A lower bound from overlapping impurity models for an 11-site piece of the triangular lattice in the Hubbard model

The sites, with one orbital each, lie on a triangular grid:

 1   2   3   4   5
   6   7       8
 9  10  11

The 17 nearest-neighbour bonds are 1–2–3–4–5, 6–7, 9–10–11, 1–6, 2–6, 2–7, 3–7, 4–8, 5–8, 6–9, 6–10, 7–10 and 7–11. The Hamiltonian is H = −t Σ hᵢⱼ + Σ εᵢnᵢ + U Σ nᵢ↑nᵢ↓, where hᵢⱼ = Σσ (c†ᵢσ cⱼσ + h.c.) hops along a bond. Here t = 1 and U = 2, so energies are in units of t. The site energy εᵢ is −2 on sites 5 and 8, and 0 elsewhere.

We bound E₀, the lowest energy of this finite lattice model with nine electrons, by writing H as small impurity models plus free electrons.

Bounds are rounded outwards (lower ones down, upper ones up). Gaps and their percentages come from the printed numbers.

The one-electron levels are −3.726, −3.532, −1.473, −1.079, −1, −0.239, 0.568, 1.167, 1.545, 1.691 and 2.078, so nine free electrons leave an open shell, with one in the orbital at −1. The best determinant found gives −16.825 and a Lanczos vector of spin 1/2 over 152,460 determinants gives E₀ ≤ −17.250. The difference, 0.425, serves as the correlation energy.

Let P be the spin-summed density matrix of free electrons at a temperature τ. For τ = 0.5, the best of seven tried for single sites, the chemical potential is −0.73 and the occupations, each rounded from its full value, are over 1.99, 1.99, 1.63, 1.34, 1.27, 0.55, 0.14, 0.04, 0.02 (×2) and 0.01. In P, site i is tied to just one other orbital, its bath fᵢ ∝ Σ Pᵢⱼcⱼ over j ≠ i. Since 2n↑n↓ = (n − 1)² + (n − 1), we take from H, for each site, the two-orbital piece (nᵢ − 1)² − vΣσ(c†ᵢσfᵢσ + h.c.) + a(nᵢ − 1) + b(Σσ f†ᵢσfᵢσ − 1), with fᵢ normalized. What remains has no interaction, and the lowest energies of all the parts add up to a lower bound, although the fᵢ overlap. A piece's lowest energy is taken over all electron numbers. Below, fᵢ is row i of 100P, rounded and without its smallest entries, for the first of the equivalent sites; v, a and b are tuned; and the slack is the piece's mean in the symmetry-averaged trial state less its bound.

sites | fᵢ ∝ | v | a | b | energy ≥ | slack
1 | 47c₂ + 43c₆ − 19c₁₁ − 9c₁₀ − 6c₄ + 3c₉ + 2c₇ | 0.4 | 0.62 | −0.03 | −0.5169 | 0.071
2 | 47c₁ + 44c₃ + 38c₆ + 36c₇ + 9c₄ − 9c₁₁ − 8c₉ − 8c₁₀ − 4c₅ − 4c₈ | 0.72 | 0.77 | 0.1 | −1.0996 | 0.050
3 | 44c₂ + 41c₇ + 39c₄ − 18c₉ − 9c₁₀ − 3c₅ − 3c₈ + 2c₁₁ | 0.33 | 0.29 | −0.17 | −0.3613 | 0.114
4 | 40c₅ + 40c₈ + 39c₃ + 9c₂ + 9c₇ − 7c₆ − 6c₁ − 6c₁₀ − 4c₉ − 3c₁₁ | 0.23 | 0.65 | −0.29 | −0.3230 | 0.084
5, 8 | 40c₄ + 25c₈ − 4c₂ − 4c₇ − 3c₃ + 2c₉ + 2c₁₀ | 0.28 | −0.44 | −0.16 | −0.2615 | 0.117
6 | 43c₁ + 42c₉ + 38c₂ + 37c₁₀ + 26c₇ − 7c₄ | 0.61 | 0.64 | −0.02 | −0.8943 | 0.075
7 | 43c₁₁ + 41c₃ + 38c₁₀ + 36c₂ + 26c₆ + 9c₄ − 4c₅ − 4c₈ + 2c₁ + 2c₉ | 0.54 | 0.63 | −0.09 | −0.7822 | 0.076
9 | 46c₁₀ + 42c₆ − 18c₃ − 8c₂ − 4c₄ + 3c₁ + 2c₅ + 2c₇ + 2c₈ + 2c₁₁ | 0.27 | 0.49 | −0.12 | −0.2909 | 0.103
10 | 46c₉ + 46c₁₁ + 38c₇ + 37c₆ − 9c₁ − 9c₃ − 8c₂ − 6c₄ + 2c₅ + 2c₈ | 0.76 | 0.84 | 0.16 | −1.1765 | 0.046
11 | 46c₁₀ + 43c₇ − 19c₁ − 9c₂ − 3c₄ + 2c₃ + 2c₉ | 0.28 | 0.47 | −0.17 | −0.3132 | 0.090

The 11 pieces add up to at least −6.2809. H's one-body matrix less theirs has eigenvalues e = −2.508, −2.309, −0.813, −0.810, −0.809, −0.807, −0.533, −0.284, −0.021, 0.382 and 0.942, and the remainder is Σ e(n − 1) over those orbitals, plus Σεᵢ + (U/2)(9 − 11) = −6. With 9 electrons Σ e(n − 1) is at least −6.119, so E₀ ≥ −6 − 6.119 − 6.2809 = −18.3999. The 11 pieces' slacks add up to 0.943, which is 82% of the 1.1499 between this and the upper bound.

With P unrounded, τ sets how far the baths reach. A piece can also be a bond with its baths (orthogonalized to it and each other), any one-body terms and tuned shares of U. Each bound is found and verified in about 0.2 s for sites and 1.8 s for bonds, and gaps are shares of the correlation energy.

τ | neighbours' share of Σ Pᵢⱼ², i ≠ j | E₀ ≥ from 11 sites | gap | E₀ ≥ from 17 bonds | gap
0.1 | 83% | −18.508 | 296% | −17.517 | 63%
0.2 | 86% | −18.500 | 294% | −17.518 | 63%
0.3 | 89% | −18.431 | 278% | −17.534 | 67%
0.5 | 95% | −18.397 | 270% | −17.549 | 70%
0.7 | 97% | −18.400 | 271% | −17.557 | 72%
1 | 99% | −18.432 | 278% | −17.590 | 80%
2 | 99.8% | −18.520 | 299% | −17.675 | 100%

Without baths, the bounds and gaps are −20.059 (661%) for sites, −19.406 (507%) for bonds, −18.366 (263%) for triples and −17.979 (172%) for connected sets of four. At best, −17.517 ≤ E₀ ≤ −17.250. At other U, the best of those temperatures give:

U | best determinant | E₀ ≤ | τ | E₀ ≥ from sites | gap | τ | E₀ ≥ from bonds | gap
0.5 | −19.6533 | −19.6800 | 0.1 | −19.8016 | 455% | 0.1 | −19.7039 | 90%
1 | −18.697 | −18.804 | 0.1 | −19.157 | 330% | 0.1 | −18.885 | 76%
4 | −13.746 | −14.947 | 1 | −17.175 | 186% | 1 | −15.689 | 62%
8 | −10.831 | −12.736 | 1 | −15.936 | 168% | 1 | −13.988 | 66%